Is there a bond in the 2sσ state of BeHe⁵⁺?

An electron in ℝ³ has H = −½Δ − 4/r_A − 2/r_B in atomic units, with A and B fixed R apart. In ξ = (r_A+r_B)/R and η = (r_B−r_A)/R, the level that becomes 2s in the united atom, 2sσ, has axial angular momentum m = 0, one node in ξ and no node in η. With its energy E(R), does W = E + 8/R have a well, or dip under its limit at infinite R?

Bounds are rounded outwards (lower ones down, upper ones up), with distances after "good to" rounded up. The percentage and the limit on t come from the printed numbers, and are rounded down.

At large R, 2sσ becomes A's n = 2 parabolic state with n₁ = 1, n₂ = 0, at −2. There W ≈ −2 + 6/R + 3/(2R²) − 3/(4R³) (uncertified), which repels at long range through the charges 2 and 3 of the fragments.

With E = −2p²/R², 2r_Ar_B(H−E) is the sum of X = −∂(ξ²−1)∂ + p²(ξ²−1) − 6Rξ on ξ > 1 and Y = −∂(1−η²)∂ + p²(1−η²) − 2Rη on |η| < 1. X's second eigenvalue α and Y's lowest β grow with p and cancel at the level, so 2sσ lies above a trial energy exactly when α + β > 0 there. On Laguerre and Legendre series, X and Y are diagonal plus a sum of squares. Dropping the squares beyond a cut gives exact floors under α and β, and zeroing the coefficients beyond it gives ceilings. At R = 24.2, cuts at N Laguerre and L Legendre terms give:
N | L | W ≥ | W ≤ | above −2?
3 | 6 | −2.704 | −1.293 | undecided
3 | 8 | −2.317 | −1.556 | undecided
3 | 10 | −1.978 | −1.686 | yes
3 | 12 | −1.806 | −1.734 | yes
3 | 14 | −1.759 | −1.747 | yes
3 | 16 | −1.751 | −1.749 | yes

By the virial theorem the product RE falls as R grows, with slope −⟨−½Δ⟩. So a floor under E at R keeps W ≥ −2 inwards as far as (RE + 8)/(−2). From R = 30:
E(30) ≥ −2.07, so RW ≥ 30×(−2.07) + 8 = −54.1, good to 27.1.
E(27.1) ≥ −2.08, so RW ≥ 27.1×(−2.08) + 8 = −48.368, good to 24.2.
E(24.2) ≥ −2.09, so RW ≥ 24.2×(−2.09) + 8 = −42.578, good to 21.3.
E(21.3) ≥ −2.1, so RW ≥ 21.3×(−2.1) + 8 = −36.73, good to 18.4.
E(18.4) ≥ −2.11, so RW ≥ 18.4×(−2.11) + 8 = −30.824, good to 15.5.
E(15.5) ≥ −2.13, so RW ≥ 15.5×(−2.13) + 8 = −25.015, good to 12.6.
E(12.6) ≥ −2.15, so RW ≥ 12.6×(−2.15) + 8 = −19.09, good to 9.6.
E(9.6) ≥ −2.2, so RW ≥ 9.6×(−2.2) + 8 = −13.12, good to 6.6.
E(6.6) ≥ −2.28, so RW ≥ 6.6×(−2.28) + 8 = −7.048, good to 3.6.
E(3.6) ≥ −2.46, so RW ≥ 3.6×(−2.46) + 8 = −0.856, good to 0.5.
E(0.5) ≥ −3.64, so RW ≥ 0.5×(−3.64) + 8 = 6.18, which isn't negative.
These 11 steps (80 ms) prove W ≥ −2 for all R ≤ 30. They exclude neither a well above −2 nor one beyond 30. The 6/R alone would allow steps of 6/2 ≈ 3; the first is 2.9, and the shortest but the last 2.9.

At R = 24.2, E ≤ −2.0801 lies at least 0.0801 under −2, which is at least 24.2% of the repulsion 8/24.2. Multiplying both charges by t and dividing R by t multiplies E by t² and the repulsion by t³, so 2sσ would dip under its limit for t < 0.242.